Interstitial ordering on the fcc lattice, with V₁, V₂, V₃, W₁ and W₂

The infinite fcc lattice consists of the integer points (x, y, z) with x + y + z even, with metric R² = x² + y² + z². Each site has an occupation n = 0 or 1, and H = Σ V nᵢnⱼ + Σ W nᵢnⱼnₖ, counting each pair once, with couplings labelled by symmetry class. The particles model guest atoms in the octahedral holes of an fcc host, ignoring any lower symmetry of the host. W₁ acts on every image of the equilateral triangle (0,0,0), (1,1,0), (1,0,1) (8 per site). W₂ acts on every image of the right triangle (0,0,0), (2,0,0), (1,1,0) (12 per site).

class | R² | example | pairs per site
1 | 2 | (0,0,0) to (1,1,0) | 6
2 | 4 | (0,0,0) to (2,0,0) | 3
3 | 6 | (0,0,0) to (2,1,1) | 12

Bound the least energy per site E₀ at each filling θ from 0 to 1, for (V₁, V₂, V₃, W₁, W₂) = (10, −6, 10, 4, −1), (8, −3, 1, −2, −1), (8, 1, 1, 1, −2) and (12, 2, 4, 1, −3).

With spatial averages θ = ⟨n⟩, P = ⟨nᵢnⱼ⟩ and T = ⟨nᵢnⱼnₖ⟩, the energy per site is E = 6V₁P₁ + 3V₂P₂ + 12V₃P₃ + 8W₁T₁ + 12W₂T₂. An inequality that holds in every state of a small cluster can be averaged over all the cluster's symmetry images. That makes it a linear constraint on these moments in any configuration, periodic or not. Below, a, b, c, … are the values on a cluster's sites, in order, and brackets give the classes of their pairs. Coexisting domains of two structures attain the chord between their points (θ, E). Kanamori's method proves a chord to be E₀ by writing E minus the chord as a sum of nonnegative terms.

For (10, −6, 10, 4, −1), E = 60P₁ − 18P₂ + 120P₃ + 32T₁ − 12T₂. A search of periodic cells suggests these structures, with moments (θ, P₁, P₂, P₃, T₁, T₂):
I: the empty lattice; (0, 0, 0, 0, 0, 0); E = 0
II: particles only at (0,0,0), with periods (2,0,0), (0,2,0), (0,0,2) (4-site cell); (1/4, 0, 1/4, 0, 0, 0); E = −9/2
III: particles only where z ≡ 0 mod 3 (3-site cell); (1/3, 1/9, 2/9, 0, 0, 1/9); E = 4/3
IV: particles only where y ≡ 0 mod 2 (2-site cell); (1/2, 1/6, 1/2, 1/6, 0, 1/6); E = 19
V: vacancies only at (0,0,0), with periods (2,0,0), (0,2,0), (0,0,2) (4-site cell); (3/4, 1/2, 3/4, 1/2, 1/4, 1/2); E = 157/2
VI: the full lattice; (1, 1, 1, 1, 1, 1); E = 182

On the right triangle a (0,0,0), b (2,0,0), c (0,1,1) [ac in class 1; ab in 2; bc in 3], the integer N = b+c−a has ⟨N⟩ = θ and ⟨N²⟩ = 3θ − 2P₁ − 2P₂ + 2P₃, so N(N−1) ≥ 0 gives L₁ = θ − P₁ − P₂ + P₃ ≥ 0.
On the right triangle a (0,0,0), b (2,0,0), c (1,1,0) [ac, bc in class 1; abc in T₂], ⟨ac(1−b) + bc(1−a)⟩ = 2P₁ − 2T₂, so L₂ = P₁ − T₂ ≥ 0.
Chord I–II is exact, as E + 18θ = 18L₁ + 12L₂ + 66P₁ + 102P₃ + 32T₁ ≥ 0.
On the tetrahedron a (0,−1,−1), b (2,0,0), c (1,1,0), d (1,0,1) [bc, bd, cd in 1; ab, ac, ad in 3], N = a+b+c+d has ⟨N⟩ = 4θ and ⟨N²⟩ = 4θ + 6P₁ + 6P₃, so (N−1)(N−2) ≥ 0 gives L₃ = 1 − 4θ + 3P₁ + 3P₃ ≥ 0.
Chord II–III is exact, as E − (70θ − 22) = 18L₁ + 12L₂ + 22L₃ + 36P₃ + 32T₁ ≥ 0.
On (1,2,−1), (0,0,0), (2,1,1) [all pairs in class 3], (a+b+c−1)(a+b+c−2) ≥ 0 gives L₄ = 1 − 3θ + 3P₃ ≥ 0.
Chord III–IV is exact, as E − (106θ − 34) = 18L₁ + 12L₂ + 22L₃ + 12L₄ + 32T₁ ≥ 0.
On the sites of L₁, (a−b+c)(a−b+c−1) ≥ 0 gives L₅ = θ + P₁ − P₂ − P₃ ≥ 0.
On (0,0,0), (1,1,0), (1,0,1) [all pairs in class 1; abc in T₁], L₆ = ⟨(1−a)(1−b)(1−c)⟩ = 1 − 3θ + 3P₁ − T₁ ≥ 0.
On the tetrahedron a (0,−1,−1), b (2,0,0), c (1,1,0), d (1,0,1) [ab, ac, ad in class 3; bcd in T₁], L₇ = ⟨abcd + b(1−a)(1−c)(1−d) + (1−a)(1−b)(1−d) + (1−a)(1−b)(1−c)⟩ = 2 − 5θ + 3P₃ + T₁ ≥ 0.
Chord IV–V is exact, as E − (238θ − 100) = 3L₁ + 12L₂ + 15L₅ + 12L₆ + 44L₇ ≥ 0.
On (0,0,0), (2,1,1) [in class 3], L₈ = ⟨(1−a)(1−b)⟩ = 1 − 2θ + P₃ ≥ 0.
On the sites of L₆, ⟨a(1−b)(1−c) + b(1−a)(1−c) + c(1−a)(1−b)⟩ = 3θ − 6P₁ + 3T₁, so L₉ = θ − 2P₁ + T₁ ≥ 0.
Chord V–VI is exact, as E − (414θ − 232) = 12L₂ + 18L₅ + 94L₆ + 138L₈ + 126L₉ ≥ 0.

So at chemical potential μ the ground state has θ = 1/4 for −18 < μ < 70, θ = 1/3 for 70 < μ < 106, θ = 1/2 for 106 < μ < 238 and θ = 3/4 for 238 < μ < 414. A linear program at fixed θ also bounds E₀, starting from the range that the one-site moment leaves each term alone (Fréchet's inequalities). The table gives its bound at the θ of II, III, IV and V as larger clusters are admitted, and the worst gap there, relative to the 24 by which IV beats a random arrangement with the same θ, which has E = 43.

θ | 1/4 | 1/3 | 1/2 | 3/4 | gap
each term alone (Fréchet) | −15/2 | −10 | −15 | 151/2 | 142%
plus L on ≤ 3 sites | −9/2 | −6 | 19 | 157/2 | 31%
plus L on ≤ 4 sites | −9/2 | 4/3 | 19 | 157/2 | 0

For (8, −3, 1, −2, −1), E = 48P₁ − 9P₂ + 12P₃ − 16T₁ − 12T₂. The candidates are:
I: θ = 0, E = 0
II: θ = 1/4, E = −9/4
IV: θ = 1/2, E = 7/2
VI: θ = 1, E = 23

On the sites of L₆, ⟨ab(1−c) + ac(1−b) + bc(1−a)⟩ = 3P₁ − 3T₁, so L₁₀ = P₁ − T₁ ≥ 0.
Chord I–II is exact, as E + 9θ = 9L₁ + 12L₂ + 16L₁₀ + 29P₁ + 3P₃ ≥ 0.
On the regular tetrahedron a (0,0,0), b (1,1,0), c (1,0,1), d (0,1,1), add these lines, whose means follow the arrows:
  −4(a + b + c + d) → −16θ
  4(ab + ac + ad + bc + bd + cd) → 24P₁
  −3(abc + abd + acd + bcd) → −12T₁
Over 2⁴ states the least sum is −4, so L₁₁ = 1 − 4θ + 6P₁ − 3T₁ ≥ 0.
Chord II–IV is exact, as E − (23θ − 8) = (13/2)L₁ + 12L₂ + (8/3)L₃ + (5/2)L₅ + (16/3)L₁₁ ≥ 0.
On the tetrahedron a (0,0,0), b (2,0,0), c (1,1,0), d (0,1,1) [ac, bc, cd in 1; bd in 3; abc in T₂; acd in T₁], L₁₂ = ⟨a(1−b)(1−d) + bcd(1−a) + (1−a)(1−b)(1−c)(1−d)⟩ = 1 − 3θ + 3P₁ + P₃ − T₁ − T₂ ≥ 0.
Chord IV–VI is exact, as E − (39θ − 16) = 9L₁ + 9L₂ + 13L₆ + 3L₁₂ ≥ 0.
So θ = 1/4 for −9 < μ < 23 and θ = 1/2 for 23 < μ < 39.

For (8, 1, 1, 1, −2), E = 48P₁ + 3P₂ + 12P₃ + 8T₁ − 24T₂. The candidates are:
I: θ = 0, E = 0
VII: particles only at (0,0,0), with periods (2,2,0), (2,0,2), (0,2,2) (8-site cell); (1/8, 0, 0, 0, 0, 0); E = 0
II: θ = 1/4, E = 3/4
VIII: particles only where 4x + z ≡ 0, 2, 4 mod 8 (8-site cell); (3/8, 1/12, 1/3, 1/12, 0, 1/12); E = 4
IV: θ = 1/2, E = 15/2
V: θ = 3/4, E = 89/4
VI: θ = 1, E = 47

Chord I–VII is exact, as E = 24L₂ + 24P₁ + 3P₂ + 12P₃ + 8T₁ ≥ 0.
On a (1,0,−1), b (1,−1,0), c (0,0,0), d (2,0,0), e (1,1,0), f (0,−1,1), g (1,0,1), k (0,1,1) [ab, ac, ad, ae, bc, bd, bf, bg, ce, cf, cg, ck, de, dg, eg, ek, fg, gk in 1; ag, be, cd, fk in 2; af, ak, bk, df, dk, ef in 3], N = a+b+c+d+e+f+g+k has ⟨N⟩ = 8θ and ⟨N²⟩ = 8θ + 36P₁ + 8P₂ + 12P₃, so (N−1)(N−2) ≥ 0 gives L₁₃ = 1 − 8θ + 18P₁ + 4P₂ + 6P₃ ≥ 0.
Chord VII–II is exact, as E − (6θ − 3/4) = 24L₂ + (3/4)L₁₃ + (21/2)P₁ + (15/2)P₃ + 8T₁ ≥ 0.
On a (1,0,−1), b (0,1,−1), c (0,0,0), d (1,1,0), e (2,2,0), f (1,0,1), g (0,1,1), add:
  −2c − 4(a + b + e + f + g) − 6d → −28θ
  4(ad + bd + de + df + dg) + 2(ab + ac + bc + cd + cf + cg + fg) → 34P₁
  2(af + bg) → 4P₂
  2(ae + ag + be + bf + ef + eg) → 12P₃
  −(acd + bcd + cdf + cdg) − 2(abc + abd + cfg + dfg) → −12T₁
  −2(acf + adf + bcg + bdg) → −8T₂
Over 2⁷ states the least sum is −6, so L₁₄ = 3 − 14θ + 17P₁ + 2P₂ + 6P₃ − 6T₁ − 4T₂ ≥ 0.
Chord II–VIII is exact, as E − (26θ − 23/4) = 18L₂ + L₃ + (1/4)L₁₁ + (3/2)L₁₄ + (71/4)T₁ ≥ 0.
On the regular octahedron a (1,0,−1), b (1,−1,0), c (0,0,0), d (2,0,0), e (1,1,0), f (1,0,1), add:
  −8(a + b + c + d + e + f) → −48θ
  8(ab + ac + ad + ae + bc + bd + bf + ce + cf + de + df + ef) → 96P₁
  8(af + be + cd) → 24P₂
  −(abc + abd + ace + ade + bcf + bdf + cef + def) → −8T₁
  −6(abe + abf + acd + acf + adf + aef + bcd + bce + bde + bef + cde + cdf) → −72T₂
Over 2⁶ states the least sum is −8, so L₁₅ = 1 − 6θ + 12P₁ + 3P₂ − T₁ − 9T₂ ≥ 0.
Chord VIII–IV is exact, as E − (28θ − 13/2) = 15L₂ + 4L₃ + (3/2)L₁₁ + L₁₅ + (27/2)T₁ ≥ 0.
On the sites of L₁₁, add:
  a + b + c + d → 4θ
  −2(ab + ac + ad + bc + bd + cd) → −12P₁
  3(abc + abd + acd + bcd) → 12T₁
Over 2⁴ states the least sum is 0, so L₁₆ = θ − 3P₁ + 3T₁ ≥ 0.
Chord IV–V is exact, as E − (59θ − 22) = 15L₂ + 13L₆ + 4L₇ + L₁₅ + 6L₁₆ ≥ 0.
Chord V–VI is exact, as E − (99θ − 52) = 5L₅ + (97/3)L₆ + 17L₈ + 43L₉ + (8/3)L₁₅ ≥ 0.
So θ = 1/8 for 0 < μ < 6, θ = 1/4 for 6 < μ < 26, θ = 3/8 for 26 < μ < 28, θ = 1/2 for 28 < μ < 59 and θ = 3/4 for 59 < μ < 99. At θ = 3/4 the linear program's bound, with Fréchet's inequalities always kept, drops from 89/4 to 43/2 without L₁₅. No other single L matters there.

For (12, 2, 4, 1, −3), E = 72P₁ + 6P₂ + 48P₃ + 8T₁ − 36T₂. The candidates are:
I: θ = 0, E = 0
VII: θ = 1/8, E = 0
II: θ = 1/4, E = 3/2
III: θ = 1/3, E = 16/3
IV: θ = 1/2, E = 17
V: θ = 3/4, E = 97/2
VI: θ = 1, E = 98

Chord I–VII is exact, as E = 36L₂ + 36P₁ + 6P₂ + 48P₃ + 8T₁ ≥ 0.
Chord VII–II is exact, as E − (12θ − 3/2) = 36L₂ + (3/2)L₁₃ + 9P₁ + 39P₃ + 8T₁ ≥ 0.
On a (0,0,0), b (1,1,0), c (2,1,1), d (1,2,1), e (0,0,2) [ab, bc, bd, cd in 1; ae in 2; ac, ad, be, ce, de in 3], N = a+b+c+d+e has ⟨N⟩ = 5θ and ⟨N²⟩ = 5θ + 8P₁ + 2P₂ + 10P₃, so (N−1)(N−2) ≥ 0 gives L₁₇ = 1 − 5θ + 4P₁ + P₂ + 5P₃ ≥ 0.
Chord II–III is exact, as E − (46θ − 10) = 36L₂ + 4L₃ + 6L₁₇ + 6P₃ + 8T₁ ≥ 0.
Chord III–IV is exact, as E − (70θ − 18) = 18L₂ + 10L₃ + 6L₄ + 2L₁₅ + 10T₁ ≥ 0.
Chord IV–V is exact, as E − (126θ − 46) = 18L₂ + 12L₆ + 16L₇ + 2L₁₅ + 2L₁₆ ≥ 0.
Chord V–VI is exact, as E − (198θ − 100) = 6L₅ + 42L₆ + 54L₈ + 54L₉ + 4L₁₅ ≥ 0.
So θ = 1/8 for 0 < μ < 12, θ = 1/4 for 12 < μ < 46, θ = 1/3 for 46 < μ < 70, θ = 1/2 for 70 < μ < 126 and θ = 3/4 for 126 < μ < 198. At θ = 1/2 the linear program's bound drops from 17 to 33/2 without L₁₅. No other single L matters there.

The searches whose results were kept took 0.5 s, with candidate clusters and inequalities already listed.